The saturation field of a spin-½ Heisenberg branched chain with four sites and two pendant spins per cell

Each cell n ∈ ℤ has spins aₙ, bₙ, cₙ and dₙ of length ½ (ħ = 1), and

H = H₀ − h Sᶻ_total, with H₀ = Σₙ [aₙ·bₙ + bₙ·cₙ + bₙ·dₙ + dₙ·bₙ₊₁].

Bracket h_sat, the least h at which the polarized state is a ground state.

Upper bounds are rounded up.

The polarized state has ⟨H₀⟩ = 1 per cell. A magnon (one spin lowered by a step) of momentum k costs an eigenvalue of h + T, where the Hermitian matrix T has

T_aa = −0.5, T_bb = −2, T_cc = −0.5, T_dd = −1, T_ab = 0.5, T_ac = 0, T_ad = 0, T_bc = 0.5, T_bd = 0.5 (1 + e^(−ik)), T_cd = 0.

With u = cos k, det(h + T) = (h − 0.5)(h³ − 3.5h² − 0.5uh + 2.5h + 0.25u − 0.25). This is h(h − 0.5)(h² − 3.5h + 2) at k = 0 and (h − 1)(h − 0.5)(h² − 2.5h + 0.5) at k = π. Over all k, the largest root in h occurs at k = 0. Below it a magnon lowers the energy, so h_sat ≥ h₁ = (7 + √17)/4 ≈ 2.780776.

For each spin let ν = ½ − Sᶻ and β = S⁺. Then, summing the quadratic form over sites, H = const + β†(h + T)β + V, with

V = Σₙ [ν(aₙ)ν(bₙ) + ν(bₙ)ν(cₙ) + ν(bₙ)ν(dₙ) + ν(dₙ)ν(bₙ₊₁)].

Every part is nonnegative at h₁, so h_sat = h₁ exactly.

For comparison, H is the sum of the translates of

K = a₂·b₂ + b₁·c₁ + b₁·d₁ + d₁·b₂ − h[aᶻ₂ + (1/2) (bᶻ₁ + bᶻ₂) + cᶻ₁ + dᶻ₁],

whose polarized state lies below all its states with 1, 2, 3 and 4 magnons beyond h ≈ 2.78078, 2.458, 1.167 and 0.558 respectively (no larger number needs more than the highest of these), so h_sat ≤ 2.78078.

With coupling g on dₙ·bₙ₊₁, the cluster a₁…c₂ confirms each h₁ as h_sat to 0.00001:

g | h₁ | reached at
−1 | 1.8892 | k = π
0.25 | (11 + √41)/8 ≈ 2.1754 | k = 0
0.5 | (3 + √3)/2 ≈ 2.3660 | k = 0
1.5 | (4 + √6)/2 ≈ 3.2247 | k = 0
2 | (9 + √33)/4 ≈ 3.6861 | k = 0
3 | (11 + √57)/4 ≈ 4.6375 | k = 0